Anticommuting sets for the Majorana–Hubbard model on a tree of eight sites

The γᵢ are Hermitian, with γᵢγⱼ + γⱼγᵢ = 2δᵢⱼ, and act on 16 states, of both fermion parities. A string is a Hermitian product such as iγ₁γ₂, and squares to 1. Enclose the lowest eigenvalue E₀ of
  (a) H = 2iγ₁γ₂ + iγ₂γ₃ + 2iγ₃γ₄ + iγ₃γ₅ + 2iγ₅γ₆ + iγ₅γ₇ + 2iγ₇γ₈ + 2γ₂γ₃γ₅γ₇ + 2γ₃γ₄γ₅γ₆ + 2γ₃γ₅γ₇γ₈
  (b) H = iγ₁γ₂ + iγ₂γ₃ + iγ₃γ₄ + 2iγ₃γ₅ + iγ₅γ₆ + iγ₅γ₇ + iγ₇γ₈ + γ₂γ₃γ₅γ₆ − 2γ₂γ₃γ₅γ₇ + 2γ₃γ₅γ₇γ₈ + γ₅γ₆γ₇γ₈

Bounds are rounded outwards (lower ones down, upper ones up). Percentages come from the rounded numbers as printed.

(a) Giving each term its own lowest eigenvalue, E₀ ≥ −17. These terms anticommute:
  iγ₁γ₂ with iγ₂γ₃, γ₂γ₃γ₅γ₇
  iγ₂γ₃ with iγ₃γ₄, iγ₃γ₅, γ₃γ₄γ₅γ₆, γ₃γ₅γ₇γ₈
  iγ₃γ₄ with iγ₃γ₅, γ₂γ₃γ₅γ₇, γ₃γ₅γ₇γ₈
  iγ₃γ₅ with iγ₅γ₆, iγ₅γ₇
  iγ₅γ₆ with iγ₅γ₇, γ₂γ₃γ₅γ₇, γ₃γ₅γ₇γ₈
  iγ₅γ₇ with iγ₇γ₈, γ₃γ₄γ₅γ₆
  iγ₇γ₈ with γ₂γ₃γ₅γ₇
  γ₂γ₃γ₅γ₇ with γ₃γ₅γ₇γ₈
A sum Σ aP of mutually anticommuting strings squares to Σ a², so it is at least −√(Σ a²). Splitting the terms into such groups,
  iγ₂γ₃ + 2iγ₃γ₄ + iγ₃γ₅ ≥ −√(1 + 4 + 1) = −√6
  2iγ₅γ₆ + 2γ₂γ₃γ₅γ₇ + 2γ₃γ₅γ₇γ₈ ≥ −√(4 + 4 + 4) = −2√3
  iγ₅γ₇ + 2iγ₇γ₈ ≥ −√(1 + 4) = −√5
  2iγ₁γ₂ + 2γ₃γ₄γ₅γ₆ ≥ −4 (term by term)
and E₀ ≥ −4 − 2√3 − √5 − √6 ≥ −12.1497.

Putting a = ⟨P⟩ gives Σ⟨P⟩² ≤ 1 on any such set. These inequalities can be added with weights, even where the sets overlap. The weighted sets
  4 × {iγ₁γ₂, iγ₂γ₃}
  2 × {iγ₂γ₃, γ₃γ₄γ₅γ₆}
  3 × {iγ₃γ₅, iγ₅γ₆, iγ₅γ₇}
  2 × {iγ₅γ₇, γ₃γ₄γ₅γ₆}
  4 × {iγ₇γ₈, γ₂γ₃γ₅γ₇}
  5 × {iγ₃γ₄, γ₂γ₃γ₅γ₇, γ₃γ₅γ₇γ₈}
  2 × {iγ₅γ₆, γ₂γ₃γ₅γ₇, γ₃γ₅γ₇γ₈}
add up to 4⟨iγ₁γ₂⟩² + 6⟨iγ₂γ₃⟩² + 5⟨iγ₃γ₄⟩² + 3⟨iγ₃γ₅⟩² + 5⟨iγ₅γ₆⟩² + 5⟨iγ₅γ₇⟩² + 4⟨iγ₇γ₈⟩² + 11⟨γ₂γ₃γ₅γ₇⟩² + 4⟨γ₃γ₄γ₅γ₆⟩² + 7⟨γ₃γ₅γ₇γ₈⟩² ≤ 22. By Cauchy–Schwarz, with each squared coupling divided by its coefficient in that sum,
  ⟨H⟩² ≤ 22·(4/4 + 1/6 + 4/5 + 1/3 + 4/5 + 1/5 + 4/4 + 4/11 + 4/4 + 4/7) = 4801/35,
so E₀ ≥ −11.7121.

For an upper bound, start from the state with iγ₁γ₂ = iγ₃γ₄ = iγ₅γ₆ = iγ₇γ₈ = −1. With c = cos θ and s = sin θ, U = exp(iθG/2) has U†PU = cP + i·sPG if P anticommutes with G. Apply U in turn for
  G = iγ₃γ₆, c₁ = 4/5, s₁ = 3/5
  G = γ₁γ₃γ₅γ₇, c₂ = 40/41, s₂ = −9/41
  G = γ₃γ₄γ₆γ₇, c₃ = 40/41, s₃ = 9/41
Only products of the fixed strings have nonzero means in the starting state, so ⟨iγ₁γ₂⟩ = −c₂ = −40/41, ⟨iγ₂γ₃⟩ = s₂s₃ = −81/1681, ⟨iγ₃γ₄⟩ = −c₁c₂ = −32/41, ⟨iγ₃γ₅⟩ = −s₁c₃ = −24/41, ⟨iγ₅γ₆⟩ = −c₁c₂c₃ = −1280/1681, ⟨iγ₅γ₇⟩ = −s₃ = −9/41, ⟨iγ₇γ₈⟩ = −c₂c₃ = −1600/1681, ⟨γ₂γ₃γ₅γ₇⟩ = s₂ = −9/41, ⟨γ₃γ₄γ₅γ₆⟩ = −c₃ = −40/41, ⟨γ₃γ₅γ₇γ₈⟩ = −s₁c₂ = −24/41. This gives ⟨H⟩ = 2·(−40/41) − 81/1681 + 2·(−32/41) − 24/41 + 2·(−1280/1681) − 9/41 + 2·(−1600/1681) + 2·(−9/41) + 2·(−40/41) + 2·(−24/41) ≤ −11.3527.

Hence −11.7121 ≤ E₀ ≤ −11.3527, a gap of 3.2% of the trial energy's depth below the spectrum's mean (at 0). Numerically (uncertified) E₀ ≈ −11.4501, so the lower bound has 73% of the slack. In the numerical ground state the sets have Σ⟨P⟩² ≈ 0.94, 0.97, 0.97, 0.98, 0.97, 0.98, 0.98. Equality in the bound would need, among other things, ⟨iγ₅γ₇⟩ ≈ −0.38, ⟨γ₂γ₃γ₅γ₇⟩ ≈ −0.34 and ⟨iγ₂γ₃⟩ ≈ −0.31, where that state has −0.22, −0.27 and −0.20.

(b) Term by term, E₀ ≥ −14. These terms anticommute:
  iγ₁γ₂ with iγ₂γ₃, γ₂γ₃γ₅γ₆, γ₂γ₃γ₅γ₇
  iγ₂γ₃ with iγ₃γ₄, iγ₃γ₅, γ₃γ₅γ₇γ₈
  iγ₃γ₄ with iγ₃γ₅, γ₂γ₃γ₅γ₆, γ₂γ₃γ₅γ₇, γ₃γ₅γ₇γ₈
  iγ₃γ₅ with iγ₅γ₆, iγ₅γ₇, γ₅γ₆γ₇γ₈
  iγ₅γ₆ with iγ₅γ₇, γ₂γ₃γ₅γ₇, γ₃γ₅γ₇γ₈
  iγ₅γ₇ with iγ₇γ₈, γ₂γ₃γ₅γ₆
  iγ₇γ₈ with γ₂γ₃γ₅γ₇
  γ₂γ₃γ₅γ₆ with γ₂γ₃γ₅γ₇
  γ₂γ₃γ₅γ₇ with γ₃γ₅γ₇γ₈
  γ₃γ₅γ₇γ₈ with γ₅γ₆γ₇γ₈
Grouping the terms,
  iγ₁γ₂ + γ₂γ₃γ₅γ₆ ≥ −√(1 + 1) = −√2
  iγ₂γ₃ + iγ₃γ₄ + 2iγ₃γ₅ ≥ −√(1 + 1 + 4) = −√6
  iγ₅γ₆ − 2γ₂γ₃γ₅γ₇ + 2γ₃γ₅γ₇γ₈ ≥ −√(1 + 4 + 4) = −3
  iγ₅γ₇ + iγ₇γ₈ ≥ −√(1 + 1) = −√2
  γ₅γ₆γ₇γ₈ ≥ −1
and E₀ ≥ −4 − 2√2 − √6 ≥ −9.2780.

The weighted sets
  5 × {iγ₂γ₃, iγ₃γ₄, iγ₃γ₅}
  3 × {iγ₃γ₅, iγ₅γ₆, iγ₅γ₇}
  5 × {iγ₁γ₂, γ₂γ₃γ₅γ₆, γ₂γ₃γ₅γ₇}
  2 × {iγ₅γ₇, iγ₇γ₈}
  1 × {iγ₇γ₈, γ₂γ₃γ₅γ₇}
  1 × {iγ₃γ₄, γ₂γ₃γ₅γ₇, γ₃γ₅γ₇γ₈}
  3 × {iγ₅γ₆, γ₂γ₃γ₅γ₇, γ₃γ₅γ₇γ₈}
  4 × {γ₃γ₅γ₇γ₈, γ₅γ₆γ₇γ₈}
add up to 5⟨iγ₁γ₂⟩² + 5⟨iγ₂γ₃⟩² + 6⟨iγ₃γ₄⟩² + 8⟨iγ₃γ₅⟩² + 6⟨iγ₅γ₆⟩² + 5⟨iγ₅γ₇⟩² + 3⟨iγ₇γ₈⟩² + 5⟨γ₂γ₃γ₅γ₆⟩² + 10⟨γ₂γ₃γ₅γ₇⟩² + 8⟨γ₃γ₅γ₇γ₈⟩² + 4⟨γ₅γ₆γ₇γ₈⟩² ≤ 24. By Cauchy–Schwarz,
  ⟨H⟩² ≤ 24·(1/5 + 1/5 + 1/6 + 4/8 + 1/6 + 1/5 + 1/3 + 1/5 + 4/10 + 4/8 + 1/4) = 374/5,
so E₀ ≥ −8.6487.

For an upper bound, start from the uniform mixture with iγ₁γ₂ = iγ₃γ₅ = iγ₇γ₈ = −1. Apply U in turn for
  G = iγ₃γ₆, c₁ = 15/17, s₁ = −8/17
  G = γ₁γ₃γ₅γ₆, c₂ = 3/5, s₂ = −4/5
  G = iγ₂γ₈, c₃ = 12/13, s₃ = −5/13
Then ⟨iγ₁γ₂⟩ = −c₂c₃ = −36/65, ⟨iγ₂γ₃⟩ = −s₁s₂c₃ = −384/1105, ⟨iγ₃γ₄⟩ = ⟨iγ₅γ₇⟩ = 0, ⟨iγ₃γ₅⟩ = −c₁ = −15/17, ⟨iγ₅γ₆⟩ = s₁ = −8/17, ⟨iγ₇γ₈⟩ = −c₃ = −12/13, ⟨γ₂γ₃γ₅γ₆⟩ = s₂c₃ = −48/65, ⟨γ₂γ₃γ₅γ₇⟩ = −c₁s₃ = 75/221, ⟨γ₃γ₅γ₇γ₈⟩ = −c₁c₃ = −180/221, ⟨γ₅γ₆γ₇γ₈⟩ = s₁c₃ = −96/221. This gives ⟨H⟩ = −36/65 − 384/1105 + 2·(−15/17) − 8/17 − 12/13 − 48/65 − 2·(75/221) + 2·(−180/221) − 96/221 = −8332/1105 ≤ −7.5402.

Hence −8.6487 ≤ E₀ ≤ −7.5402, a gap of 15% of the trial energy's depth below the spectrum's mean (at 0). Numerically E₀ ≈ −7.9770, so the lower bound has 61% of the slack. In the ground state the sets have Σ⟨P⟩² ≈ 0.95, 0.97, 0.99, 0.89, 0.97, 0.84, 0.99, 0.92. Equality in the bound would need, among other things, ⟨γ₂γ₃γ₅γ₇⟩ ≈ 0.55, ⟨iγ₅γ₇⟩ ≈ −0.55 and ⟨iγ₂γ₃⟩ ≈ −0.55, where that state has 0.28, −0.06 and −0.36.